Weighted cluster bounds for the attractive Hubbard model on the chain at n = 1

Spin-½ electrons move on an infinite one-dimensional lattice. The bonds are j–(j+1). Each site has two bonds.

  H = −Σ_bonds t T_ij + Σ_sites (U/2) q_i²,

with T_ij = Σ_σ (c†_iσ c_jσ + h.c.) and q_i = n_i − 1. Here t = 1 and U = −1. There is n = 1 electron per site, and e is the ground-state energy per site. How well do clusters of 2 to 8 sites, and stars, bound e from below?

Bounds are rounded outwards (lower ones down, upper ones up), and levels are rounded down unless marked “about”. Unless stated otherwise, gaps and percentages come from the printed numbers.

Single bonds. Sharing each site's terms equally among its bonds writes H as a sum of two-site operators h.
  1 per cell: h = −T_12 − 0.25(q_1² + q_2²). Its covalent and even ionic singlets form [[0, −2], [−2, −0.5]]. With N = 0 to 4 electrons the lowest levels are −0.5, −1.25, −0.25 − 0.25√65 ≥ −2.2656, −1.25 and −0.5.
The minima add, so e ≥ −2.2656.

Stars. Give each site its own terms and half of each of its bonds. Its neighbours then enter through a single orbital 2, with hopping ½√(Σt²).
  Σt² = 2 × 1², so h = −√0.5 T_12 − 0.5 q_1², with lowest levels −0.5, −1, −0.25 − 0.25√33 ≥ −1.6862, −1 and −0.5 for N = 0 to 4.
So e ≥ −1.6862.

Upper bounds come from trial states. Uncorrelated sites, filled at random so as to minimize just the on-site terms, have energy −0.5. A Hartree–Fock state with no appreciable local spins and about equal densities on all sites gives e ≤ −1.5232. Matrix-product states of bond dimension 16, 40 and 100 give e ≤ −1.5341, −1.5392 and −1.5401. A gap is the distance from a lower bound to −1.5401, relative to the energy −0.5 + 1.5401 = 1.0401 gained over the uncorrelated sites.

Anderson's clusters. Averaging a ground state over the lattice's symmetries keeps its energy and gives equivalent terms equal means. So if a cluster operator h has the same total coefficient, for each type of term, as one cell of H, then e = ⟨h⟩, which is at least the lowest level λ of h over all sectors of particle number and Sᶻ. Particle–hole symmetry makes a chemical potential unnecessary. A cluster's means refer to the lowest state of h, or to a mixture if there are several. The table gives the lower bound on e when each total is shared equally, and when the shares are optimized.
row | sites | bonds | largest sector | equal weights | optimized | gap | seconds
(a) | 0 1 2 | 2 | 9 | −1.7192 | −1.6862 | 14% | <0.1
(b) | 0 1 2 3 | 3 | 36 | −1.7602 | −1.6809 | 14% | <0.1
(c) | 0 1 2 3 4 | 4 | 100 | −1.6494 | −1.6020 | 6.0% | 0.1
(d) | 0 1 2 3 4 5 | 5 | 400 | −1.6672 | −1.6003 | 5.8% | 0.3
(e) | 0 1 2 3 4 5 6 | 6 | 1225 | −1.6191 | −1.5743 | 3.3% | 0.9
(f) | 0 1 2 3 4 5 6 7 | 7 | 4900 | −1.6291 | −1.5736 | 3.2% | 10
With equal weights (b), (d) and (f) each lose to some smaller cluster. Optimized, (c) with 5 sites beats every equal-weight row.

Number the sites as listed, from 1. Row (a) has bonds 12 23. Its optimized weights round to
  h = −(T_12 + T_23)/2 − 0.5 q_2².
With 0, 1, 2, … electrons the lowest levels are about −0.50, −1.00, −1.686, −1.686, −1.686, −1.00, −0.50. The proved minimum gives e ≥ −1.6862.

Row (c) has bonds 12 23 34 45. Its optimized weights round to
  h = −0.33(T_12 + T_45)/2 − 0.67(T_23 + T_34)/2 + 0.01(q_1² + q_5²)/2 − 0.32(q_2² + q_4²)/2 − 0.19 q_3².
The levels are about −0.50, −0.84, −1.31, −1.44, −1.602, −1.602, −1.602, −1.44, −1.31, −0.84, −0.50. The proved minimum gives e ≥ −1.6020.

Row (d) has bonds 12 23 34 45 56. Its optimized weights round to
  h = −0.17(T_12 + T_56)/2 − 0.5(T_23 + T_45)/2 − 0.33 T_34 − 0.02(q_1² + q_6²)/2 − 0.17(q_2² + q_5²)/2 − 0.31(q_3² + q_4²)/2.
The levels are about −0.50, −0.83, −1.27, −1.39, −1.55, −1.569, −1.600, −1.569, −1.55, −1.39, −1.27, −0.83, −0.50. The proved minimum gives e ≥ −1.6003.

Row (e) has bonds 12 23 34 45 56 67. In its certificate, h is the sum over rows of the coefficient times the average of the operators.
operators | equal share | mean at equal shares (uncertified) | optimized coefficient, rounded
T_ij, total −1:
  T_12, T_67 | 1/3 | 1.61 | −0.14
  T_23, T_56 | 1/3 | 1.08 | −0.35
  T_34, T_45 | 1/3 | 1.29 | −0.51
q_i², total −0.5:
  q_1², q_7² | 2/7 | 0.62 | 0.01
  q_2², q_6² | 2/7 | 0.57 | −0.14
  q_3², q_5² | 2/7 | 0.59 | −0.23
  q_4² | 1/7 | 0.56 | −0.14
The levels are about −0.50, −0.78, −1.15, −1.28, −1.46, −1.51, −1.574, −1.575, −1.574, −1.51, −1.46, −1.28, −1.15, −0.78, −0.50. The proved minimum gives e ≥ −1.5750. A separate certificate, not shown, has less rounded coefficients, and its own minimum over all particle numbers gives −1.5743. Equal weights let ⟨T_12⟩ exceed ⟨T_23⟩ by 0.53, and the optimum brings both to about 1.29.

Reweighting (e) gains 0.0448, or 57% of its gap at equal weights. By the unrounded bounds of separate runs, reweighting only T_ij gives 60% of that gain and only q_i² gives 11%.

The gap 0.0342 of (e) splits among the terms of H by the difference of their uncertified means:
term | coefficient per site | mean in the bound | in the best trial state | part of the gap
T_ij | −1 | 1.2888 | 1.2554 | 0.033
q_i² | −0.5 | 0.5710 | 0.5695 | 0.001

Result: −1.5736 ≤ e ≤ −1.5401, a gap of 3.2%. The lower bound comes from row (f), by a separate certificate that is not shown. The best mean-field energy found, −1.5232, is too high by 0.0169 to 0.0504.